Binary alloy on the compressed body-centred tetragonal lattice, with V₁, V₂, V₄ and W

The infinite compressed body-centred tetragonal lattice consists of the integer points (x, y, z) with all three coordinates even or all odd, with metric R² = 2x² + 2y² + z². Each site has an occupation n = 0 or 1, and H = Σ V nᵢnⱼ + Σ W nᵢnⱼnₖ, counting each pair once, with couplings labelled by symmetry class. A solute atom has n = 1, and a host atom n = 0. W acts on every image of the triangle (0,0,0), (1,1,1), (0,0,2) (4 per site).

class | R² | example | pairs per site
1 | 4 | (0,0,0) to (0,0,2) | 1
2 | 5 | (0,0,0) to (1,1,1) | 4
4 | 12 | (0,0,0) to (2,0,2) | 4

Bound the least energy per site E₀ at each concentration θ from 0 to 1, for (V₁, V₂, V₄, W) = (4, 3, 3, −1), (12, 10, 1, 5), (6, −2, 1, 2), (5, 4, −2, −2) and (3, 1, 1, −1).

With spatial averages θ = ⟨n⟩, P = ⟨nᵢnⱼ⟩ and T = ⟨nᵢnⱼnₖ⟩, the energy per site is E = V₁P₁ + 4V₂P₂ + 4V₄P₄ + 4WT. An inequality that holds in every state of a small cluster can be averaged over all the cluster's symmetry images. That makes it a linear constraint on these moments in any configuration, periodic or not. Below, a, b, c, … are the values on a cluster's sites, in order, and brackets give the classes of their pairs. Coexisting domains of two structures attain the chord between their points (θ, E). Kanamori's method proves a chord to be E₀ by writing E minus the chord as a sum of nonnegative terms.

For (4, 3, 3, −1), E = 4P₁ + 12P₂ + 12P₄ − 4T. A search of periodic cells suggests these structures, with moments (θ, P₁, P₂, P₄, T):
I: the pure host; (0, 0, 0, 0, 0); E = 0
II: solute atoms only where z ≡ 0 mod 3 (3-site cell, space group I4/mmm); (1/3, 0, 0, 0, 0); E = 0
III: solute atoms only where z ≡ 0, 1 mod 4 (4-site cell, space group P4/nmm); (1/2, 0, 1/4, 0, 0); E = 3
IV: host atoms only where z ≡ 0 mod 3 (3-site cell, space group I4/mmm); (2/3, 1/3, 1/3, 1/3, 0); E = 28/3
V: the pure solute; (1, 1, 1, 1, 1); E = 24

On the triangle a (0,0,0), b (1,1,1), c (0,0,2) [ab, bc in class 2; abc in T], ⟨ab(1−c) + bc(1−a)⟩ = 2P₂ − 2T, so L₁ = P₂ − T ≥ 0.
Chord I–II is exact, as E = 4L₁ + 4P₁ + 8P₂ + 12P₄ ≥ 0.
On the triangle a (0,0,0), b (1,1,1), c (2,0,2) [ab, bc in class 2; ac in 4], the integer N = a+b+c has ⟨N⟩ = 3θ and ⟨N²⟩ = 3θ + 4P₂ + 2P₄, so (N−1)(N−2) ≥ 0 gives L₂ = 1 − 3θ + 2P₂ + P₄ ≥ 0.
On (0,0,0), (1,1,1), (0,0,2) [ac in 1; ab, bc in 2; abc in T], L₃ = ⟨(1−a)(1−b)(1−c)⟩ = 1 − 3θ + P₁ + 2P₂ − T ≥ 0.
Chord II–III is exact, as E − (18θ − 6) = 2L₂ + 4L₃ + 10P₄ ≥ 0.
On (0,0,0), (2,0,2) [in class 4], L₄ = ⟨(1−a)(1−b)⟩ = 1 − 2θ + P₄ ≥ 0.
Chord III–IV is exact, as E − (38θ − 16) = 2L₂ + 4L₃ + 10L₄ ≥ 0.
On (0,0,0), (1,1,1) [in class 2], L₅ = ⟨(1−a)(1−b)⟩ = 1 − 2θ + P₂ ≥ 0.
Chord IV–V is exact, as E − (44θ − 20) = 4L₃ + 12L₄ + 4L₅ ≥ 0.

The formation energies E − 24θ are −8 (II), −9 (III) and −20/3 (IV). A linear program at fixed θ also bounds E₀, starting from the range that the one-site moment leaves each term alone (Fréchet's inequalities). The table gives its bound at the θ of II, III and IV as larger clusters are admitted, and the worst gap there, relative to the 7/2 by which III beats a random arrangement with the same θ, which has E = 13/2.

θ | 1/3 | 1/2 | 2/3 | gap
each term alone (Fréchet) | −4/3 | −2 | 20/3 | 143%
plus L on ≤ 3 sites | 0 | 3 | 28/3 | 0

For (12, 10, 1, 5), E = 12P₁ + 40P₂ + 4P₄ + 20T. The candidates are:
I: θ = 0, E = 0
II: θ = 1/3, E = 0
VI: solute atoms only where x ≡ 0 mod 2 (2-site cell, space group P4/mmm); (1/2, 1/2, 0, 1/2, 0); E = 8
IV: θ = 2/3, E = 56/3
V: θ = 1, E = 76

Chord I–II is exact, as E = 12P₁ + 40P₂ + 4P₄ + 20T ≥ 0.
Chord II–VI is exact, as E − (48θ − 16) = 4L₂ + 12L₃ + 8P₂ + 32T ≥ 0.
Chord VI–IV is exact, as E − (64θ − 24) = 4L₂ + 12L₃ + 8L₅ + 32T ≥ 0.
On (0,0,0), (0,0,2) [in class 1], L₆ = ⟨(1−a)(1−b)⟩ = 1 − 2θ + P₁ ≥ 0.
On the sites of L₃, ⟨a(1−b)(1−c) + c(1−a)(1−b)⟩ = 2θ − 2P₁ − 2P₂ + 2T, so L₇ = θ − P₁ − P₂ + T ≥ 0.
Chord IV–V is exact, as E − (172θ − 96) = 4L₄ + 60L₅ + 32L₆ + 20L₇ ≥ 0.
The formation energies E − 76θ are −76/3 (II), −30 (VI) and −32 (IV).

For (6, −2, 1, 2), E = 6P₁ − 8P₂ + 4P₄ + 8T. The candidates are:
I: θ = 0, E = 0
III: θ = 1/2, E = −2
IV: θ = 2/3, E = 2/3
V: θ = 1, E = 10

On the sites of L₁, L₈ = ⟨b(1−a)(1−c)⟩ = θ − 2P₂ + T ≥ 0.
Chord I–III is exact, as E + 4θ = 4L₈ + 6P₁ + 4P₄ + 4T ≥ 0.
Chord III–IV is exact, as E − (16θ − 10) = 4L₄ + 6L₆ + 4L₈ + 4T ≥ 0.
Chord IV–V is exact, as E − (28θ − 18) = 4L₄ + 14L₆ + 8L₇ ≥ 0.
The formation energies E − 10θ are −7 (III) and −6 (IV). At θ = 1/2 the linear program's bound, with Fréchet's inequalities always kept, drops from −2 to −4 without L₈. No other single L matters there.

For (5, 4, −2, −2), E = 5P₁ + 16P₂ − 8P₄ − 8T. The candidates are:
I: θ = 0, E = 0
VII: solute atoms only where x + y + z ≡ 0 mod 4 (4-site cell, space group I4/mmm); (1/4, 0, 0, 1/4, 0); E = −2
VI: θ = 1/2, E = −3/2
V: θ = 1, E = 5

On the sites of L₄, L₉ = ⟨b(1−a)⟩ = θ − P₄ ≥ 0.
Chord I–VII is exact, as E + 8θ = 8L₁ + 8L₉ + 5P₁ + 8P₂ ≥ 0.
On a (1,1,−1), b (0,0,0), c (2,0,0), d (1,1,1), e (0,0,2), add these lines, whose means follow the arrows:
  −(a + b + d) → −3θ
  ad + be → 2P₁
  ab + ac + bd + cd → 4P₂
  −ce → −P₄
  −(abd + acd + bde) → −3T
Over 2⁵ states the least sum is −1, so L₁₀ = 1 − 3θ + 2P₁ + 4P₂ − P₄ − 3T ≥ 0.
Chord VII–VI is exact, as E − (2θ − 5/2) = (1/2)L₁ + (11/2)L₉ + (5/2)L₁₀ + (11/2)P₂ ≥ 0.
Chord VI–V is exact, as E − (13θ − 8) = (1/2)L₁ + (11/2)L₅ + (11/2)L₉ + (5/2)L₁₀ ≥ 0.
The formation energies E − 5θ are −13/4 (VII) and −4 (VI).

For (3, 1, 1, −1), E = 3P₁ + 4P₂ + 4P₄ − 4T. The candidates are:
I: θ = 0, E = 0
II: θ = 1/3, E = 0
III: θ = 1/2, E = 1
V: θ = 1, E = 7

Chord I–II is exact, as E = 4L₁ + 3P₁ + 4P₄ ≥ 0.
On a (0,0,−2), b (1,1,−1), c (0,0,0), d (2,0,0), e (1,1,1), f (0,0,2), add:
  −(a + b + c + d + e + f) → −6θ
  2be + ac + cf → 4P₁
  ab + bc + ce + ef → 4P₂
  ad + df → 2P₄
  −(bce + bde) − 2(abc + cef) → −6T
Over 2⁶ states the least sum is −2, so L₁₁ = 1 − 3θ + 2P₁ + 2P₂ + P₄ − 3T ≥ 0.
Chord II–III is exact, as E − (6θ − 2) = (2/3)L₂ + (4/3)L₁₁ + (1/3)P₁ + 2P₄ ≥ 0.
Chord III–V is exact, as E − (12θ − 5) = L₃ + 3L₄ + L₁₁ ≥ 0.
The formation energies E − 7θ are −7/3 (II) and −5/2 (III). At θ = 1/2 the linear program's bound drops from 1 to 0 without L₁₁. No other single L matters there.

The searches whose results were kept took 1 s.